Quantum Max Cut on a graph with 9 vertices and 15 edges

On 9 qubits, hᵢⱼ = (1 − SWAPᵢⱼ)/2 projects on a singlet. Bound the top eigenvalue λ of Σ hᵢⱼ over the 15 edges 1–2, 1–3, 2–3, 2–7, 3–4, 3–6, 4–5, 4–8, 5–6, 5–9, 6–7, 6–9, 7–8, 7–9, 8–9.

Bounds are rounded outwards (lower ones down, upper ones up). Percentages come from the printed bounds, and the share of λ that the matching achieves is rounded down.

Any state's score bounds λ from below. A maximum cut, {1,2,4,6,9} | {3,5,7,8}, misses 1–2, 6–9, 7–8, and scores 12/2 as a product state. Singlets on the matching 2–7, 3–6, 4–8, 5–9 leave 1/4 on the other edges, and score 4 + 11/4 = 6.75.

From above, a star of d edges has Σh ≤ (d+1)/2, so the positive parts of 2⟨h⟩ − 1 form a fractional matching. Its dual, yᵢ + yⱼ ≥ 1 with y = 1/2 on every vertex, gives λ ≤ (15 + 4.5)/2 = 9.75.

Squares of Hermitian operators are nonnegative, and expand by h² = h and {hᵢⱼ, hᵢₖ} = (hᵢⱼ + hᵢₖ − hⱼₖ)/2.
  (4 − 2h₁₂ − h₂₃ − 3h₂₇)² = 16 − 8h₁₂ − 4.5h₂₃ − 10.5h₂₇ − h₁₃ − 3h₁₇ − 1.5h₃₇, weight 10
  (6 − 2(h₁₃ + h₃₄) − h₂₃ − 4h₃₆)² = 36 − 13(h₁₃ + h₃₄) − 7h₂₃ − 22h₃₆ − (h₁₂ + h₂₄) − 2(h₁₄ + h₂₆) − 4(h₁₆ + h₄₆), weight 6
  (2 − (h₃₄ + h₄₅ + h₄₈))² = 4 − 2(h₃₄ + h₄₅ + h₄₈) − 0.5(h₃₅ + h₃₈ + h₅₈), weight 45
  (9 − 3h₃₄ − 5(h₄₅ + h₄₈))² = 81 − 30h₃₄ − 45(h₄₅ + h₄₈) − 7.5(h₃₅ + h₃₈) − 12.5h₅₈, weight 5
  (8 − 5h₃₆ − 2h₅₆ − 4h₆₇ − h₆₉)² = 64 − 37.5h₃₆ − 18h₅₆ − 32h₆₇ − 9.5h₆₉ − 5h₃₅ − 10h₃₇ − 2.5h₃₉ − 4h₅₇ − h₅₉ − 2h₇₉, weight 5
  (9 − 6h₂₇ − 4h₆₇ − 2h₇₈ − h₇₉)² = 81 − 51h₂₇ − 38h₆₇ − 21h₇₈ − 11h₇₉ − 12h₂₆ − 6h₂₈ − 3h₂₉ − 4h₆₈ − 2h₆₉ − h₈₉, weight 4
  (9 − 5(h₅₉ + h₈₉) − 2(h₆₉ + h₇₉))² = 81 − 42.5(h₅₉ + h₈₉) − 20(h₆₉ + h₇₉) − 5(h₅₆ + h₅₇ + h₆₈ + h₇₈) − 12.5h₅₈ − 2h₆₇, weight 2
  (3 − 2(h₁₂ + h₁₃ + h₂₃))² = 9 − 6(h₁₂ + h₁₃ + h₂₃), weight 38
  (3 − 2(h₅₆ + h₅₉ + h₆₉))² = 9 − 6(h₅₆ + h₅₉ + h₆₉), weight 37
  (3 − 2(h₇₈ + h₇₉ + h₈₉))² = 9 − 6(h₇₈ + h₇₉ + h₈₉), weight 37
The weighted sum is ≥ 0, with constant 10×16 + 6×36 + 45×4 + 5×81 + 5×64 + 4×81 + 2×81 + 38×9 + 37×9 + 37×9 = 2775. Dropping non-edges, each coefficient of −h should reach 316:
  1–2: 10×8 + 6×1 + 38×6 = 314, short by 2
  1–3: 10×1 + 6×13 + 38×6 = 316
  2–3: 10×4.5 + 6×7 + 38×6 = 315, short by 1
  2–7: 10×10.5 + 4×51 = 309, short by 7
  3–4: 6×13 + 45×2 + 5×30 = 318
  3–6: 6×22 + 5×37.5 = 319.5
  4–5: 45×2 + 5×45 = 315, short by 1
  4–8: 45×2 + 5×45 = 315, short by 1
  5–6: 5×18 + 2×5 + 37×6 = 322
  5–9: 5×1 + 2×42.5 + 37×6 = 312, short by 4
  6–7: 5×32 + 4×38 + 2×2 = 316
  6–9: 5×9.5 + 4×2 + 2×20 + 37×6 = 317.5
  7–8: 4×21 + 2×5 + 37×6 = 316
  7–9: 5×2 + 4×11 + 2×20 + 37×6 = 316
  8–9: 4×1 + 2×42.5 + 37×6 = 311, short by 5
Since h ≤ 1, λ ≤ (2775 + 21)/316 < 8.8482.

Diagonalization certifies 8.07226 ≤ λ ≤ 8.07227. Measured from the lower end, the stars are 21% off and these squares 9.6%. At level k of a hierarchy, a semidefinite program finds the best sum of squares of degree-k polynomials in Paulis or swaps:
  Pauli level 1 (36 moments): λ ≤ 10.9610, 36% off
  swap level 1 (414 moments): λ ≤ 8.2768, 2.5% off
  Pauli level 2 (414 moments, 0.4 s): λ ≤ 8.1543, 1.0% off
  swap level 1 plus products of two edges (1401 moments, 3 s): λ ≤ 8.07227, <0.001% off

Uncertified ⟨h⟩ at swap level 1 (in brackets, the top eigenstate): 0.54 (0.42) on 1–2, 0.44 (0.33) on 1–3, 0.46 (0.59) on 2–3, 0.75 (0.79) on 2–7, 0.58 (0.51) on 3–4, 0.69 (0.74) on 3–6, 0.68 (0.71) on 4–5, 0.65 (0.65) on 4–8, 0.56 (0.53) on 5–6, 0.64 (0.63) on 5–9, 0.60 (0.60) on 6–7, 0.22 (0.19) on 6–9, 0.34 (0.24) on 7–8, 0.37 (0.32) on 7–9, 0.73 (0.82) on 8–9. The relaxation puts 12.211 on the 36 pairs within {1…9}, where a total spin ≥ 1/2 allows (9 − 1)(9 + 3)/8 = 12. That constraint alone gives 8.2235, closing 26% of the gap.

Total spin 9/2 scores 0. For each lower total spin S, the top eigenvalue, and its bound from swap level 1 with ⟨hS²⟩ = S(S+1)⟨h⟩ imposed:
  S = 7/2, irrep [8,1], dimension 9 − 1 = 8: 3.073; bound 3.082
  S = 5/2, irrep [7,2], dimension 36 − 9 = 27: 5.507; bound 5.644
  S = 3/2, irrep [6,3], dimension 84 − 36 = 48: 7.162; bound 7.339
  S = 1/2, irrep [5,4], dimension 126 − 84 = 42: 8.072; bound 8.217
Only S = 1/2 has a bound reaching λ.

By the printed squares alone, the matching achieves 6.75/8.8482 ≥ 76.2% of λ.